Low levels of a sum of two powers, bounded by tangent power laws

In the continuum in three dimensions, H = −∇² + V(r) (ħ = 1, mass ½), with V(r) = r² − 15/r^(3/2). A level (n,ℓ) has n radial nodes and angular momentum ℓ. Bound (0,1), (1,0), (0,2), (1,1), (2,0), (0,4), (2,1) and (1,3), with errors relative to each level's kinetic energy.

Bounds are rounded outwards (lower ones down, upper ones up). Errors and gaps come from the printed numbers.

Here V′ = 22.5/r^(5/2) + 2r is positive, and V″ = 2 − 56.25/r^(7/2). If V is a convex function of h(r), each tangent c + a h lies below V and bounds every level from below, by min–max. Concavity gives upper bounds. Any contact radius t is valid. The tables round the best t, and give the tangent's a and c, the level in the potential a h, and the bound that results. Errors are measured from the middle of the node count's intervals, in the last table.

For h = r², rV″ − V′ = −78.75/r^(5/2) is negative, so V is concave in h. Then a = 11.25/t^(7/2) + 1 and c = −26.25/t^(3/2). The oscillator gives E ≤ c + M√a, with M = 4n + 2ℓ + 3. This is best where t³V′ = 22.5√t + 2t⁴ equals 0.5M².
level | M | t | a | c | level of a h | upper | error
(0,1) | 5 | 0.31 | 679.2 | −152.1 | 130.3 | −21 | 28%
(1,0) | 7 | 1 | 12.25 | −26.3 | 24.5 | −1 | 33%
(0,2) | 7 | 1 | 12.25 | −26.25 | 24.50 | −1.7 | 24%
(1,1) | 9 | 1.57 | 3.320 | −13.34 | 16.40 | 3.1 | 37%
(2,0) | 11 | 1.95 | 2.087 | −9.6 | 15.9 | 7 | 37%
(0,4) | 11 | 1.95 | 2.0865 | −9.640 | 15.889 | 6.25 | 11%
(2,1) | 13 | 2.2 | 1.712 | −8.04 | 17.01 | 9.0 | 56%
(1,3) | 13 | 2.2 | 1.712 | −8.04 | 17.01 | 9.0 | 27%

For h = −1/r^(3/2), rV″ + 5V′/2 = 7r is positive, so V is convex in h. Then a = 15 + 4t^(7/2)/3 and c = 7t²/3. By scaling, E ≥ c + ε a⁴, where ε is a node-count bound for −∇² − 1/r^(3/2).
level | ε | t | a | c | level of a h | lower | error
(0,1) | −0.0026538 | 0.092 | 15.000315 | 0.0197 | −134.3599 | −134.341 | 0.0051%
(1,0) | −0.011156 | 0.035 | 15.0000107 | 0.0029 | −564.7741 | −564.772 | 0.0016%
(0,2) | −0.00019705 | 0.51 | 15.1263 | 0.607 | −10.316 | −9.71 | 0.83%
(1,1) | −0.00043492 | 0.31 | 15.0221 | 0.224 | −22.148 | −21.93 | 0.35%
(2,0) | −0.0014003 | 0.141 | 15.0014 | 0.0464 | −70.9167 | −70.871 | 0.033%
(0,4) | −0.0000080925 | 1.72 | 23.90 | 6.903 | −2.640 | 4.26 | 12%
(2,1) | −0.00011355 | 0.71 | 15.40 | 1.18 | −6.39 | −5.3 | 5.9%
(1,3) | −0.000012278 | 1.59 | 21.76 | 5.90 | −2.75 | 3.1 | 26%

A validated node count gives the true levels. They are shown with the gap between the best bounds above, the uncertified kinetic energy and mean radius, and the local power 1 + rV″/V′ there:
level | E between | envelope gap | ⟨T⟩ | ⟨r⟩ | power
(0,1) | −134.3203 and −134.3202 | 28% | 403 | 0.137 | −1.50
(1,0) | −564.746 and −564.744 | 33% | 1690 | 0.0698 | −1.50
(0,2) | −9.445 and −9.444 | 25% | 31.9 | 0.655 | −1.43
(1,1) | −21.697 and −21.696 | 37% | 67.3 | 0.522 | −1.47
(2,0) | −70.8012 and −70.8011 | 37% | 213 | 0.275 | −1.50
(0,4) | 5.309 and 5.310 | 23% | 8.80 | 1.82 | −0.03
(2,1) | −3.95 and −3.94 | 62% | 23.1 | 1.20 | −1.00
(1,3) | 5.99 and 6.00 | 53% | 11.1 | 1.90 | 0.10

Of the seven steps between these levels in order of energy, the envelopes prove none. Concavity in r² itself (Baumgartner–Grosse–Martin) puts (1,0) below (0,2) and (2,1) below (1,3), in fact by 560 and 9.9.